26 particles with the logarithmic repulsion −ln r in a periodic 2D cell

26 identical classical particles lie in a periodic cell of area 26, which is a 1 : √2 rectangle. They and their images interact by v(r) = −ln r, in a uniform neutralizing background. Enclose e₀, the least value of the energy per particle e.

Bounds, including those on the frustration, are rounded outwards (lower ones down, upper ones up). Gaps come from the printed bounds.

The edges are 4.288, 6.064, and the wave exp(2πik·x) with indices (n₁ n₂) has k² = q/36.77, where q = 2n₁² + n₂². Take Ewald's split v = s + w with s = ½E₁(πr²), and let a hat denote the Fourier transform. Then e = b + ½ Σ s(r) + ½ Σ m ŵ(k). The first sum is over a particle's partners and images, averaged over particles, and the second over k ≠ 0, with m = |Σ exp(2πik·x)|²/676. The constant is b = [−ŝ(0) − w(0)]/2 = −0.680486. Both sums are nonnegative, so e₀ ≥ −0.6805.

A Bravais lattice fits if its reciprocal basis has integer indices with determinant ±26. The best found are:
basis | q | first three r (partners) | ½ Σ s | ½ Σ m ŵ | e, at most
(4 2) (3 −5) | 36, 43 | 0.989 (2), 1.081 (2), 1.178 (2) | 0.00997 | 0.01243 | −0.65808
(3 4) (2 −6) | 34, 44 | 0.962 (2), 1.094 (2), 1.212 (2) | 0.01081 | 0.01361 | −0.65606
(4 −2) (1 6) | 36, 38 | 0.989 (2), 1.017 (2), 1.34 (2) | 0.011034 | 0.013873 | −0.65557
(4 −1) (2 6) | 33, 44 | 0.947 (2), 1.094 (2), 1.245 (2) | 0.01143 | 0.01448 | −0.65457
None of 304 numerical descents beats the first.

Following Delsarte and Yudin, move a function g(x) = Σ g_k cos(2πk·x)/26 from the first sum to the second. Both stay nonnegative if g lies below s summed over images and g_k ≥ −ŵ(k), and the bound rises by [g₀ − g(0)]/2. Linear programs find g, and Taylor bounds on boxes prove the inequality. Gaps are relative to the 0.0224 between b and the upper bound. Unused waves have g_k = 0, so their ½ Σ m ŵ is dropped, which is listed for the best trial on the same scale. The relaxed (dual) optimum can give an unused wave an impossible m ≤ −0.002, and the first with k² < 5.5 is named.
q up to | waves | lower bound | gap | dropped | violated | seconds
12 | 30 | −0.6770 | 84% | 55% | m(0 4) = −0.19 | 0.1
24 | 54 | −0.6733 | 68% | 55% | m(0 5) = −0.16 | 0.2
41 | 92 | −0.6684 | 46% | 22% | m(3 6) = −0.086 | 0.3
82 | 186 | −0.66008 | 8.9% | under 0.1% | m(1 9) = −0.14 | 0.5
123 | 276 | −0.65985 | 7.9% | under 0.1% | m(2 11) = −0.020 | 1.6
179 | 408 | −0.65984 | 7.9% | under 0.1% | m(3 13) = −0.018 | 0.8
So −0.65984 ≤ e₀ ≤ −0.65808.

Some waves of the best certificate, with m averaged over those related by symmetry (uncertified; 0 means zero within the solvers' tolerance):
indices | number | q | k | ŵ | ŵ + g_k | m, relaxed | m, trial
(0 1) | 2 | 1 | 0.165 | 5.37 | 5.37 | 0 | 0
(1 0) | 2 | 2 | 0.233 | 2.47 | 2.46 | 0 | 0
(1 1) | 4 | 3 | 0.286 | 1.51 | 1.50 | 0 | 0
(1 5) | 4 | 27 | 0.857 | 0.0216 | 0.00973 | 0 | 0
(3 3) | 4 | 27 | 0.857 | 0.0216 | 0.00828 | 0 | 0
(4 0) | 2 | 32 | 0.933 | 0.0119 | 0.0011 | 0 | 0
(2 5) | 4 | 33 | 0.947 | 0.0106 | 0.0016 | 0 | 0
(4 1) | 4 | 33 | 0.947 | 0.0106 | 0.00087 | 0 | 0
(3 4) | 4 | 34 | 0.962 | 0.00942 | 0.0011 | 0 | 0
(0 6) | 2 | 36 | 0.989 | 0.00750 | 0 | 0.34 | 0
(4 2) | 4 | 36 | 0.989 | 0.00750 | 0.00035 | 0 | 0.50
(1 6) | 4 | 38 | 1.017 | 0.00599 | 0 | 0.023 | 0
(4 3) | 4 | 41 | 1.056 | 0.00430 | 0 | 0.68 | 0
(3 5) | 4 | 43 | 1.081 | 0.00345 | 0 | 0.058 | 0.50
(2 6) | 4 | 44 | 1.094 | 0.00310 | 0 | 0.046 | 0
(4 4) | 4 | 48 | 1.143 | 0.00202 | 0 | 0.24 | 0
(0 7) | 2 | 49 | 1.154 | 0.00182 | 0 | 0.56 | 0
(5 0) | 2 | 50 | 1.166 | 0.00163 | 0 | 0.061 | 0
(1 7) | 4 | 51 | 1.178 | 0.00147 | 8.7×10⁻⁵ | 0 | 0.50
(5 1) | 4 | 51 | 1.178 | 0.00147 | 3.3×10⁻⁵ | 0 | 0
Over all waves, and from unrounded values, the trial's ½ Σ (ŵ + g_k) m is 29% of the gap, with 20% from (4 2), and its pairs' s − g is the rest.

The infinite triangular crystal has e = −0.660559. This cell provably frustrates it, by between 0.00071 and 0.0025 per particle.